A sum of squares for a Kitaev–Γ model on an open chain of three sites

Each site has a spin ½ with Pauli matrices X, Y, Z, and a string is a product of these. Enclose the lowest eigenvalue E₀ of
  (a) H = 3X₁X₂ + 3Z₂Z₃ + Y₁Z₂ + Z₁Y₂ + X₂Y₃ + Y₂X₃
  (b) H = Z₁Z₂ + X₂X₃ + 2X₁Y₂ + 2Y₁X₂ + 2Y₂Z₃ + 2Z₂Y₃
  (c) H = −Z₁Z₂ − X₂X₃ − X₁Y₂ − Y₁X₂ − Y₂Z₃ − Z₂Y₃
  (d) H = −3Z₁Z₂ − 3X₂X₃ + 2X₁Y₂ + 2Y₁X₂ + 2Y₂Z₃ + 2Z₂Y₃

Bounds are rounded outwards (lower ones down, upper ones up). Unless stated otherwise, percentages come from the rounded numbers as printed.

(a) Giving each term its own lowest eigenvalue, E₀ ≥ −10. The aim is to write the energy as a constant plus squares A†A, whose means cannot be negative. In A†A, two strings with real coefficients leave a cross term only if they commute, and a relative factor i reverses that. Take
  A₁ = 3Z₂Z₃ − Z₁Y₂ + 10X₂Y₃ + 9Y₂X₃ + 3iZ₁Z₂Y₃ + 9X₁Y₃
    A₁†A₁ = 281 + 60Y₂X₃ + 60X₂Y₃ + 180Z₂Z₃ + 60Z₁Y₂ + 180X₁X₂ + 54Y₁Z₂
Let W = A₁†A₁, and compare it with the energy term by term:
operator | coefficient in W | in 60H
X₁X₂ | 180 | 180
Z₂Z₃ | 180 | 180
Y₁Z₂ | 54 | 60
Z₁Y₂ | 60 | 60
X₂Y₃ | 60 | 60
Y₂X₃ | 60 | 60
1 | 281 | 0
So 60H = W − 281 + 6Y₁Z₂. As ⟨W⟩ ≥ 0 and no string's mean exceeds 1 in size, E₀ ≥ (−281 − 6)/60 = −287/60 ≥ −4.7834.

For an upper bound, take the state (unnormalized, with Z = 1 on ↑):
  (1 − i)|↑↑↑⟩ + (−2 − 6i)|↑↑↓⟩ + 7|↑↓↑⟩ − i|↑↓↓⟩ − 3|↓↑↑⟩ + (−2 + 3i)|↓↑↓⟩ + (−2 + 4i)|↓↓↑⟩ + (1 + 3i)|↓↓↓⟩ on sites 1, 2 and 3, with ⟨X₁X₂⟩ = ⟨Y₁Z₂⟩ = ⟨X₂Y₃⟩ = ⟨Z₂Z₃⟩ = −25/36, ⟨Z₁Y₂⟩ = ⟨Y₂X₃⟩ = 5/12
This gives ⟨H⟩ = 3·(−25/36) + 3·(−25/36) − 25/36 + 5/12 − 25/36 + 5/12 = −85/18 ≤ −4.7222.

Hence −4.7834 ≤ E₀ ≤ −4.7222, a gap of 1.3% of the trial energy's depth below the spectrum's mean (at 0). Numerically (uncertified) E₀ ≈ −4.7446, so the lower bound has 63% of the slack.

(b) Term by term, E₀ ≥ −10. Take
  A₁ = Z₁Z₂ − 2X₁Y₂ − iX₁Z₂X₃ + 4iZ₁Y₂X₃ − 7iZ₁X₂Z₃ + 4iY₁Z₂Z₃ + Y₁X₃ − 4X₁Z₃ + 2Z₁Y₃
    A₁†A₁ = 108 + 60Y₁X₂ + 2Y₁X₃ + 32X₂X₃ + 46Y₂Z₃ + 4X₁Z₃ + 60Z₂Y₃ + 30Z₁Z₂ + 48X₁Y₂
Let W = A₁†A₁:
operator | in W | in 30H
Z₁Z₂ | 30 | 30
X₂X₃ | 32 | 30
X₁Y₂ | 48 | 60
Y₁X₂ | 60 | 60
Y₂Z₃ | 46 | 60
Z₂Y₃ | 60 | 60
Y₁X₃ | 2 | 0
X₁Z₃ | 4 | 0
1 | 108 | 0
So 30H = W − 108 − 2X₂X₃ + 12X₁Y₂ + 14Y₂Z₃ − 2Y₁X₃ − 4X₁Z₃. Thus E₀ ≥ (−108 − 2 − 12 − 14 − 2 − 4)/30 = −71/15 ≥ −4.7334.

For an upper bound, take the state:
  3i|↑↑↓⟩ − 2|↑↓↓⟩ + |↓↑↑⟩ − 2i|↓↑↓⟩ − i|↓↓↑⟩ + 3|↓↓↓⟩ on sites 1, 2 and 3, with ⟨X₁Y₂⟩ = ⟨Y₂Z₃⟩ = −13/14, ⟨Y₁X₂⟩ = ⟨Z₂Y₃⟩ = −5/14, ⟨Z₁Z₂⟩ = ⟨X₂X₃⟩ = 5/14
This gives ⟨H⟩ = 5/14 + 5/14 + 2·(−13/14) + 2·(−5/14) + 2·(−13/14) + 2·(−5/14) = −31/7 ≤ −4.4285.

Hence −4.7334 ≤ E₀ ≤ −4.4285, a gap of 6.9% of the trial energy's depth below the spectrum's mean (at 0). Numerically E₀ ≈ −4.4495, so the lower bound has 93% of the slack.

(c) Term by term, E₀ ≥ −6. Take
  A₁ = 6Y₁X₂ − 6Z₂Y₃ − iZ₁Y₂X₃ + 13iY₁Y₂Y₃ + 2Y₁X₃ − 2Z₁Y₃
    A₁†A₁ = 250 − 156Z₂Y₃ + 24X₂X₃ − 156Y₁X₂ + 24Z₁Z₂ − 18X₁Z₃ − 48X₁Y₂ − 48Y₂Z₃
  A₂ = 2Z₁ − 4Z₂ − iX₁X₂ + 2iY₂X₃ − iX₂Z₃
    A₂†A₂ = 26 − 16Z₁Z₂ + 4Y₁X₂ − 8X₁Y₂ − 16X₂X₃ − 8Y₂Z₃ + 2X₁Z₃ + 4Z₂Y₃
Let W = A₁†A₁ + 9A₂†A₂:
operator | in W | in 120H
Z₁Z₂ | 24 + 9·(−16) = −120 | −120
X₂X₃ | 24 + 9·(−16) = −120 | −120
X₁Y₂ | −48 + 9·(−8) = −120 | −120
Y₁X₂ | −156 + 9·4 = −120 | −120
Y₂Z₃ | −48 + 9·(−8) = −120 | −120
Z₂Y₃ | −156 + 9·4 = −120 | −120
X₁Z₃ | −18 + 9·2 = 0 | 0
1 | 250 + 9·26 = 484 | 0
So 120H = W − 484. As ⟨W⟩ ≥ 0, E₀ ≥ −121/30 ≥ −4.0334.

For an upper bound, take the state:
  5|↑↑↑⟩ + 3i|↑↑↓⟩ + 2i|↑↓↑⟩ + 2|↑↓↓⟩ + |↓↑↑⟩ + i|↓↑↓⟩ + 4i|↓↓↑⟩ on sites 1, 2 and 3, with ⟨X₁Y₂⟩ = ⟨Y₁X₂⟩ = ⟨Z₁Z₂⟩ = ⟨X₂X₃⟩ = ⟨Y₂Z₃⟩ = ⟨Z₂Y₃⟩ = 2/3
This gives ⟨H⟩ = −2/3 − 2/3 − 2/3 − 2/3 − 2/3 − 2/3 = −4.

Hence −4.0334 ≤ E₀ ≤ −4, a gap of 0.84% of the trial energy's depth below the spectrum's mean (at 0). Numerically E₀ ≈ −4.0000, so the lower bound has all of the slack. Of the unrounded lower bound's slack in the ground state, in shares rounded to add up, the squares in turn hold 100%, 0%.

(d) Term by term, E₀ ≥ −14. Take
  A₁ = 1 + Z₁Z₂ − 2Z₂Y₃ + 5iZ₁Y₂X₃ − 5iX₁X₂Y₃ + 8Z₁Y₃
    A₁†A₁ = 120 − 30Z₁Z₂ + 12Z₂Y₃ + 12Z₁Y₃ + 10X₂X₃ − 20X₁Y₂ + 80Y₂Z₃ + 80Y₁X₂
  A₂ = 4X₁ + 10Y₂ − 3iZ₁X₂ + 5iZ₂X₃ + 2iX₂Y₃
    A₂†A₂ = 154 + 80X₁Y₂ − 24Y₁X₂ − 60Z₁Z₂ − 100X₂X₃ + 40Z₂Y₃ − 12Z₁Y₃ − 20Y₂Z₃
Let W = A₁†A₁ + A₂†A₂:
operator | in W | in 30H
Z₁Z₂ | −30 − 60 = −90 | −90
X₂X₃ | 10 − 100 = −90 | −90
X₁Y₂ | −20 + 80 = 60 | 60
Y₁X₂ | 80 − 24 = 56 | 60
Y₂Z₃ | 80 − 20 = 60 | 60
Z₂Y₃ | 12 + 40 = 52 | 60
Z₁Y₃ | 12 − 12 = 0 | 0
1 | 120 + 154 = 274 | 0
So 30H = W − 274 + 4Y₁X₂ + 8Z₂Y₃. Thus E₀ ≥ (−274 − 4 − 8)/30 = −143/15 ≥ −9.5334.

For an upper bound, start from the uniform mixture with Y₁X₂ = −1, Z₁Z₂ = 1. With c = cos θ and s = sin θ, U = exp(iθG/2) has U†PU = cP + i·sPG if P anticommutes with G. Apply U in turn for
  G = Z₁Y₂X₃, c₁ = 15/17, s₁ = −8/17
  G = Y₁Y₂Y₃, c₂ = 4/5, s₂ = 3/5
  G = Z₁X₂Z₃, c₃ = 12/13, s₃ = −5/13
Only products of the fixed strings have nonzero means in the starting state, so ⟨Z₁Z₂⟩ = c₁c₃ − s₁s₂s₃ = 12/17, ⟨X₂X₃⟩ = −s₁c₃ − c₁s₂s₃ = 141/221, ⟨X₁Y₂⟩ = −c₁c₂ = −12/17, ⟨Y₁X₂⟩ = −c₂c₃ = −48/65, ⟨Y₂Z₃⟩ = s₁s₂c₃ + c₁s₃ = −3/5, ⟨Z₂Y₃⟩ = −s₂ = −3/5. This gives ⟨H⟩ = −3·(12/17) − 3·(141/221) + 2·(−12/17) + 2·(−48/65) + 2·(−3/5) + 2·(−3/5) ≤ −9.3203.

Hence −9.5334 ≤ E₀ ≤ −9.3203, a gap of 2.3% of the trial energy's depth below the spectrum's mean (at 0). Numerically E₀ ≈ −9.3485, so the lower bound has 87% of the slack. The squares hold 23%, 8%, and the leftover terms 69%.